Which solvable potential comes closest to a cored Dehnen halo?

In the continuum in three dimensions, H = −½∇² + V(r) (ħ = 1, unit mass), with V(r) = −80(1 + 2r)/(1 + r)². With n radial nodes, bound the levels (n = 1, ℓ = 0), (n = 0, ℓ = 2), (n = 1, ℓ = 1) and (n = 2, ℓ = 0) by pointwise comparison with solvable potentials. Errors, in brackets, are relative to the binding energy.

Bounds are rounded outwards (lower ones down, upper ones up). Errors and the gap come from the printed numbers.

Let U be V plus the centrifugal term. If U − W ≥ c everywhere, min–max puts each level above c plus W's level, and U − W ≤ c puts it below. Each c is proved in interval arithmetic, for rounded parameters. Only some of the forms tried are listed. On each side the last is the best, leaving aside any that barely improves on a simpler one. Errors are measured from the middle of the node count's interval.

For n = 1, ℓ = 0, U = −80(1 + 2r)/(1 + r)², and a validated node count gives −56.639 < E < −56.638.
- The Coulomb form, W = ½[s(s − 1)/r² − b/r], has the level ½[−b²/(2n + 2s)²]. With s = 1 and b = 14.4: W = −7.2/r and U − W ≥ −56.84, tightest at r ≈ 0.55. Adding ½[−(14.4/4)²] ≈ −6.48 gives E ≥ −63.4 (12%).
- The Pöschl–Teller form, W = ½[α²s(s − 1)/sinh²(αr) − α²b(b + 1) sech²(αr)], has the level ½[−α²(b − s − 2n)²] if b > s + 2n. With α = 1, s = 0.96 and b = 7.52: W = −0.0192/sinh²(r) − 32.0352 sech²(r) and U − W ≥ −46.546, tightest at r ≈ 0.18 and 1.0. Adding ½[−(1·4.56)²] ≈ −10.397 gives E ≥ −56.95 (0.55%).
- From below, the search found no gain from moving s away from 1 in the Coulomb form.
- The oscillator form, W = ½[s(s − 1)/r² + b²r²], has the level ½[b(4n + 2s + 1)]. With s = 1 and b = 5.16: W = 13.3128r² and U − W ≤ −72.71, tightest at r ≈ 0.82. Adding ½[5.16·7] ≈ 18.06 gives E ≤ −54.6 (3.6%).
- Pöschl–Teller, with α = 0.47, s = 1 and b = 25.4: W = −74.063352 sech²(0.47r) and U − W ≤ 0.31, tightest at r ≈ 0.81. Adding ½[−(0.47·22.4)²] ≈ −55.42 gives E ≤ −55.1 (2.7%).
- The trigonometric Rosen–Morse form, W = ½[s(s − 1)α²/sin²(αr) − bα cot(αr)], has the level ½[−b²/(2n + 2s)² + α²(n + s)²] inside a wall at π/α. With α = 1.7, s = 1.69 and b = 12.4: W = 1.6850145/sin²(1.7r) − 10.54 cot(1.7r) and U − W ≤ −63.06, tightest at r ≈ 0.21 and 1.0. Adding ½[4.573² − (12.4/5.38)²] ≈ 7.80 gives E ≤ −55.2 (2.5%).
- From above, the search found no gain from moving s away from 1 in the oscillator form.
The gap is 3.1%. This is how far the two best curves lie from U:
r | 0.12 | 0.29 | 0.86 | 1.1 | 1.4
probability inside r | 2% | 15% | 50% | 82% | 98%
Pöschl–Teller, below | 0.37 | 0.30 | 0.17 | 0.01 | 0.70
trigonometric Rosen–Morse, above | 6.13 | 0.80 | 0.39 | 0.09 | 4.31

For n = 0, ℓ = 2, U = −80(1 + 2r)/(1 + r)² + 3/r², and a validated node count gives −55.5664 < E < −55.5663.
- Coulomb, with s = 3 and b = 24.4: W = 3/r² − 12.2/r and U − W ≥ −49.05, tightest at r ≈ 0.74. Adding ½[−(24.4/6)²] ≈ −8.27 gives E ≥ −57.4 (3.3%).
- Pöschl–Teller, with α = 0.86, s = 2.85 and b = 8.68: W = 1.9497705/sinh²(0.86r) − 31.07148352 sech²(0.86r) and U − W ≥ −43.0663, tightest at r ≈ 0.53 and 1.0. Adding ½[−(0.86·5.83)²] ≈ −12.5691 gives E ≥ −55.636 (0.13%).
- Oscillator, with s = 3 and b = 5.08: W = 3/r² + 12.9032r² and U − W ≤ −72.431, tightest at r ≈ 0.84. Adding ½[5.08·7] ≈ 17.780 gives E ≤ −54.65 (1.6%).
- Pöschl–Teller, with α = 0.47, s = 3 and b = 25.3: W = 0.6627/sinh²(0.47r) − 73.4923255 sech²(0.47r) and U − W ≤ 0.028, tightest at r ≈ 0.81 and ∞. Adding ½[−(0.47·22.3)²] ≈ −54.926 gives E ≤ −54.89 (1.2%).
- Trigonometric Rosen–Morse, with α = 1.1, s = 3.99 and b = 31.5: W = 7.2177105/sin²(1.1r) − 17.325 cot(1.1r) and U − W ≤ −57.263, tightest at r ≈ 0.53 and 1.0. Adding ½[4.389² − (31.5/7.98)²] ≈ 1.841 gives E ≤ −55.42 (0.26%).

For n = 1, ℓ = 1, U = −80(1 + 2r)/(1 + r)² + 1/r², and a validated node count gives −52.081 < E < −52.080.
- Coulomb, with s = 2 and b = 24.4: W = 1/r² − 12.2/r and U − W ≥ −49.05, tightest at r ≈ 0.74. Adding ½[−(24.4/6)²] ≈ −8.27 gives E ≥ −57.4 (10%).
- Pöschl–Teller, with α = 0.86, s = 1.9 and b = 9.05: W = 0.632358/sinh²(0.86r) − 33.6342345 sech²(0.86r) and U − W ≥ −42.479, tightest at r ≈ 0.34 and 1.2. Adding ½[−(0.86·5.15)²] ≈ −9.808 gives E ≥ −52.29 (0.40%).
- Oscillator, with s = 2 and b = 4.46: W = 1/r² + 9.9458r² and U − W ≤ −69.94, tightest at r ≈ 1.0. Adding ½[4.46·9] ≈ 20.07 gives E ≤ −49.8 (4.4%).
- Pöschl–Teller, with α = 0.43, s = 2 and b = 27.4: W = 0.1849/sinh²(0.43r) − 71.940892 sech²(0.43r) and U − W ≤ 0.21, tightest at r ≈ 0.96. Adding ½[−(0.43·23.4)²] ≈ −50.62 gives E ≤ −50.4 (3.2%).
- Trigonometric Rosen–Morse, with α = 1.2, s = 2.9 and b = 24.3: W = 3.9672/sin²(1.2r) − 14.58 cot(1.2r) and U − W ≤ −57.617, tightest at r ≈ 0.34 and 1.2. Adding ½[4.68² − (24.3/7.8)²] ≈ 6.098 gives E ≤ −51.51 (1.1%).

For n = 2, ℓ = 0, U = −80(1 + 2r)/(1 + r)², and a validated node count gives −48.712 < E < −48.711.
- Coulomb, with s = 1 and b = 24.4: W = −12.2/r and U − W ≥ −49.05, tightest at r ≈ 0.74. Adding ½[−(24.4/6)²] ≈ −8.27 gives E ≥ −57.4 (18%).
- Pöschl–Teller, with α = 0.86, s = 0.96 and b = 9.49: W = −0.01420032/sinh²(0.86r) − 36.81362698 sech²(0.86r) and U − W ≥ −41.62, tightest at r ≈ 0.17 and 1.4. Adding ½[−(0.86·4.53)²] ≈ −7.589 gives E ≥ −49.21 (1.0%).
- Oscillator, with s = 1 and b = 3.94: W = 7.7618r² and U − W ≤ −67.36, tightest at r ≈ 1.2. Adding ½[3.94·11] ≈ 21.67 gives E ≤ −45.6 (6.4%).
- Pöschl–Teller, with α = 0.39, s = 1 and b = 29.8: W = −69.801732 sech²(0.39r) and U − W ≤ 0.35, tightest at r ≈ 1.1. Adding ½[−(0.39·24.8)²] ≈ −46.77 gives E ≤ −46.4 (4.7%).
- Trigonometric Rosen–Morse, with α = 1.2, s = 2.04 and b = 19.9: W = 1.527552/sin²(1.2r) − 11.94 cot(1.2r) and U − W ≤ −55.58, tightest at r ≈ 0.23 and 1.5. Adding ½[4.848² − (19.9/8.08)²] ≈ 8.72 gives E ≤ −46.8 (3.9%).

By these comparisons, the step from (n = 1, ℓ = 0) up to (n = 0, ℓ = 2) is between −0.5 and 1.6, which leaves their order open.